Consistent marginals for the spin-½ Heisenberg comb with two-spin teeth

Each cell n ∈ ℤ has spins aₙ, bₙ and cₙ of length ½ (ħ = 1), and

H = Σₙ [aₙ·aₙ₊₁ + 1.5 aₙ·bₙ + bₙ·cₙ].

Bound the ground-state energy per cell, e, by requiring a cluster's density matrix to look translation invariant.

Gaps and percentages come from the printed, rounded numbers, unless stated otherwise.

On the consecutive sites a₁, b₁, c₁, a₂, b₂, c₂, a₃ (written a₁…a₃), sharing each term equally among its copies gives

K = (1/2) (a₁·a₂ + a₂·a₃ + b₁·c₁ + b₂·c₂) + (3/4) (a₁·b₁ + a₂·b₂),

whose translates add up to H. The sectors of K begin at −1.58743 for total spin ½ (14 multiplets), −1.317 for 3/2 (14), −0.427 for 5/2 (6) and 0.875 for 7/2 (1). So e ≥ −1.5875 (bounds are verified and rounded outwards). Averaged over translations, the true state has the same reduced density matrix (marginal) on a₁…a₂ and a₂…a₃, and minimizing ⟨K⟩ under that condition raises the bound to −1.5498. To see what matters, each row below requires one more operator to have the same mean on all its copies in the cluster. Each was picked for its gain and simplicity, from up to 13 tried at that step.

operator | copies' means in the previous optimal density matrix | e ≥ | part of the full gain so far | lost if only this row is dropped (from unrounded values)
aₙ·aₙ₊₁ | −0.24, −0.53 | −1.5657 | 58% | 0.4%
aₙ·bₙ | −0.47, −0.38 | −1.5594 | 75% | 36%
cₙ·aₙ₊₁ | −0.17, −0.32 | −1.55051 | 98% | 24%

The multipliers of these conditions add terms that cancel between translates. Rounded, they give the certificate

K′ = 0.5 a₁·a₂ + 0.5 a₂·a₃ + 0.5 a₁·b₁ + a₂·b₂ + 0.5 b₁·c₁ + 0.5 b₂·c₂ + 0.1 c₁·a₂ − 0.1 c₂·a₃.

The sectors of K′ begin at −1.55243 for total spin ½, −1.372 for 3/2, −0.639 for 5/2 and 0.875 for 7/2. So e ≥ −1.5525. The last row's −1.55051 uses the multipliers before rounding, and the full −1.5498 uses all the conditions, in separate certificates.

Matrix-product states of bond dimension χ give e ≤ −1.377 (χ = 2), −1.477 (χ = 4), −1.488 (χ = 8), −1.490 (χ = 16) and −1.491 (χ = 32). The best product state found has −0.875, so the correlation energy is about 0.616. The table's three lower bounds impose no condition, equal means for the terms of H, and equal marginals. The gap from the third to −1.491 is given relative to the correlation energy.

best cluster tried of each length | states | no condition | terms of H | marginals | gap | time
a₁…a₂ | 16 | −1.777 | −1.777 | −1.777 | 46% | 0.4 s
a₁…b₂ | 32 | −1.722 | −1.692 | −1.692 | 33% | 0.04 s
a₁…c₂ | 64 | −1.692 | −1.692 | −1.692 | 33% | 0.05 s
a₁…a₃ | 128 | −1.5875 | −1.5592 | −1.5498 | 9.5% | 0.09 s
a₁…b₃ | 256 | −1.681 | −1.5592 | −1.546 | 8.9% | 0.1 s
a₁…c₃ | 512 | −1.554 | −1.542 | −1.518 | 4.4% | 0.2 s
c₁…c₄ | 1024 | −1.554 | −1.542 | −1.517 | 4.2% | 0.4 s
a₁…b₄ | 2048 | −1.598 | −1.530 | −1.516 | 4.1% | 1 s
a₁…c₄ | 4096 | −1.5497 | −1.529 | −1.516 | 4.1% | 8 s

Hence −1.516 ≤ e ≤ −1.491. The lower bound comes from the marginals on a₁…b₄, by a separate certificate that is not printed. On a₁…c₄, operators outside H close 34% of the gap left at −1.529.

uncertified mean | optimum on 7 spins | on 12 | trial state
aₙ·aₙ₊₁ | −0.360 | −0.337 | −0.298
aₙ·bₙ | −0.420 | −0.406 | −0.435
bₙ·cₙ | −0.559 | −0.569 | −0.540
cₙ·aₙ₊₁ | −0.212 | −0.208 | −0.187

The optimum has entropy 1.00 bits on a₁…a₃ but 1.50 on a₁…a₂, a drop that no translation-invariant state can have. On a₁…c₄ the drop is 1.1 bits.

With coefficient g on O = aₙ·aₙ₊₁ + bₙ·cₙ, equal marginals within c₁…c₄ and freshly optimized trial states with χ ≤ 16 give:

g | e ≥ | e ≤ | product state | gap | ⟨O⟩ at the optimum | in the trial state
0.25 | −1.13896 | −1.13870 | −0.50000 | 0.041% | −0.123 | −0.120
0.5 | −1.1944 | −1.1919 | −0.6250 | 0.44% | −0.341 | −0.324
1 | −1.517 | −1.490 | −0.875 | 4.4% | −0.906 | −0.838
1.5 | −2.034 | −1.971 | −1.125 | 7.4% | −1.118 | −1.046
2 | −2.612 | −2.515 | −1.375 | 8.5% | −1.184 | −1.117